Relaxation rate of a facilitated spin chain

In equilibrium the sites of an infinite chain independently hold 0 or 1, with probabilities 1/4 and 3/4. Site i is redrawn at rate 1 if at least one of the sets {i + 2} and {i − 1, i + 1} holds only 1's, and is frozen otherwise. Bound the generator's gap Δ.

All bounds are rounded outwards (lower ones down, upper ones up). The percentage width comes from the printed bounds, as does the percentage after “at least”, which is rounded down.

Minus the generator is H = Σhᵢ, where hᵢ = g(1 − average over site i), and the rate g depends on the context, which is written with a dot for that site. A site with 11 on its right is always mobile, so that string can spread to free any site, and only constants are invariant.

On 2 free sites (in parentheses) between fixed ones, the nonzero blocks of H are
0(00,01)01 (and 2 more with this spectrum): [[3,−3], [−1,1]]/4, eigenvalues 0, 1
0(00,01,10,11)10 (and 2 more with this spectrum): [[3,0,−3,0], [0,3,0,−3], [−1,0,4,−3], [0,−1,−1,2]]/4, eigenvalues 0, 1/2, 1, 3/2
0(00,01,10,11)11 (and 1 more with this spectrum): [[6,−3,−3,0], [−1,4,0,−3], [−1,0,4,−3], [0,−1,−1,2]]/4, eigenvalues 0, 1 (×2), 2

On 3 free sites, the slowest blocks of H are
0(000,001,010,011,100,101,110,111)01: [[3,−3,0,0,0,0,0,0], [−1,4,0,0,0,−3,0,0], [0,0,3,−3,0,0,0,0], [0,0,−1,4,0,0,0,−3], [0,0,0,0,3,−3,0,0], [0,−1,0,0,−1,5,0,−3], [0,0,0,0,0,0,3,−3], [0,0,0,−1,0,−1,−1,3]]/4, characteristic polynomial x(2x − 1)(x − 1)(2x − 3)(8x² − 12x + 3)(8x² − 20x + 9), eigenvalues 0, (3 − √3)/4, 1/2, (5 − √7)/4, 1, …
1(000,001,010,011,100,101,110,111)01: [[3,−3,0,0,0,0,0,0], [−1,4,0,0,0,−3,0,0], [0,0,6,−3,0,0,−3,0], [0,0,−1,4,0,0,0,−3], [0,0,0,0,3,−3,0,0], [0,−1,0,0,−1,5,0,−3], [0,0,−1,0,0,0,4,−3], [0,0,0,−1,0,−1,−1,3]]/4, characteristic polynomial x(x − 1)²(256x⁵ − 1536x⁴ + 3392x³ − 3360x² + 1449x − 216), eigenvalues 0, 0.323, 0.566, 1 (×2), 1.23, …

A short certificate, checked exactly, is M = 0.3{h₁,h₂} + 0.35{h₂,h₃} + 0.35{h₃,h₄} + 0.65{h₁,h₃} + 0.35{h₂,h₄} + {h₁,h₄} + ΣᵢΣ_P aᵢ(P) Pᵢ ≥ 0, where h = ΣP, with one projector P for each context:
context | a₁, a₂, a₃, a₄ | 1 − Σa
0·01 | 0.1, 0.25, 0.25, 0.15 | 0.25
0·11 | 0.6, 0.2, 0.1, −0.15 | 0.25
1·01 | 0.2, 0.27, 0.2, 0.08 | 0.25
1·10 | 0.01, 0.2, 0.4, 0.14 | 0.25
1·11 | 0.15, 0, 0.5, 0.1 | 0.25
The anticommutators have total weight 1 at each distance up to 3, as in H², and farther terms commute and have products ≥ 0. So the translates of M add up to at most H² − 0.25H, and Δ ≥ 0.25.

Upper bounds. A test function Σₓe^(ikx)uₓ gives Δ ≤ f/S, its Dirichlet form over its variance, per site. Below, [w] is 1 where the string w occurs and 0 elsewhere. For u = [000000] at k = 0, f sums probability × rate × |change|² over one direction of each move that contributes: 00000(1→0)01 9/65536 × 1/4 × 4; 00000(1→0)11 27/65536 × 1/4 × 1; 10000(1→0)01 27/65536 × 1/4 × 1. S is the Fourier sum of the covariances at all distances, and both come from unrounded values. The best few distinct bounds from each length of string, with k the best multiple of π/2 or π/3 for each u:
u | mean | covariance at distance 0, 1, … | k | S | f | Δ ≤
[0] | 1/4 | 3/16 | 0 | 3/16 | 171/1024 | 57/64
[01] | 3/16 | 39/256, −9/256 | π | 57/256 | 225/1024 | 75/76
[11] | 9/16 | 63/256, 27/256 | 0 | 117/256 | 243/512 | 27/26
[000] | 1/64 | 63/4096, 15/4096, 3/4096 | 0 | 99/4096 | 45/2048 | 10/11
[101] | 9/64 | 495/4096, −81/4096, 27/4096 | π | 711/4096 | 369/2048 | 82/79
[0000] | 1/256 | 255/65536, 63/65536, 15/65536, 3/65536 | 0 | 417/65536 | 45/8192 | 120/139
[00000] | 1/1024 | 0.000976, 0.000243, 0.0000601, 0.0000143, … | 0 | 1695/1048576 | 45/32768 | 96/113
[000000] | 1/4096 | 0.000244, 0.0000610, 0.0000152, 3.76×10⁻⁶, … | 0 | 6813/16777216 | 45/131072 | 640/757
Optimizing u on 2, 3, 7, 9 sites (2, 4, 64, 256 parameters, 0.3 s) gives Δ ≤ 0.859, 0.718, 0.549, 0.524 at k = 0.

Lower bounds. Let εₘ be the least nonzero level of m consecutive terms with the worst fixed boundary. Terms more than 2 apart commute, so their products are ≥ 0, and ‖h‖ ≤ 1. Squaring the block and adding its translates, as Knabe did, then gives Δ ≥ (mεₘ − 2²)/(m − 2), which no length below makes positive. More flexibly, a semidefinite program makes Σᵢⱼhᵢhⱼ/(m − |i − j|) − γΣhᵢ/m + Y⊗1 − 1⊗Y ≥ 0 on the block, where Y acts on the excited states of m − 1 terms, within each class of strings that they connect. Over all translates Y cancels and only distant products are missing, so H² ≥ γH and Δ ≥ γ.
m | largest matrix | εₘ ≥ | that boundary | unknowns in Y | γ | seconds
3 | 8 | 0.3169 | 0…01 | 33 | fails (≈ −0.026) | 0.03
4 | 16 | 0.2442 | 0…01 | 181 | 0.401 | 0.06
5 | 32 | 0.3225 | 0…01 | 789 | 0.448 | 0.3
6 | 64 | 0.3196 | 0…01 | 3285 | 0.462 | 7
7 | 128 | 0.3225 | 0…01 | – | not run | 0.06
8 | 256 | 0.3225 | 0…01 | – | not run | 0.2

What mattered at m = 5. Each version of that inequality is limited by a worst block state (uncertified), whose products at distance 0, 1, … add up to about the best γ, in units of its energy. With Y = 0 it has 22, <1, 53, 1, 24% of its energy on successive terms, whereas Y forces equal shares.
version | % of its energy in the leading contexts | products by distance | γ
Y = 0 | 0·01: 39, 1·01: 34, 0·11: 19, 1·11: 5, the rest: 3 | 1.0000, −0.0505, −0.9768, 0.0397, 0.0129 | 0.0252
no products beyond distance 2 | 0·01: 55, 0·11: 15, 1·11: 14, 1·10: 12, the rest: 4 | 1.000, −0.136, −0.690 | 0.173
full | 0·01: 65, 0·11: 19, 1·10: 8, 1·11: 7, the rest: 1 | 1.000, −0.004, −0.719, 0.155, 0.017 | 0.448

So 0.462 ≤ Δ ≤ 0.524, a width of 12% of the upper bound. The level ε₈ ≤ 0.3226, with ≈0, ≈0, ≈0, ≈0, <1, 37, 41, 22% of its energy on successive terms (averaged over its degenerate states), lies at least 30% below Δ: the ends put it inside the bulk gap.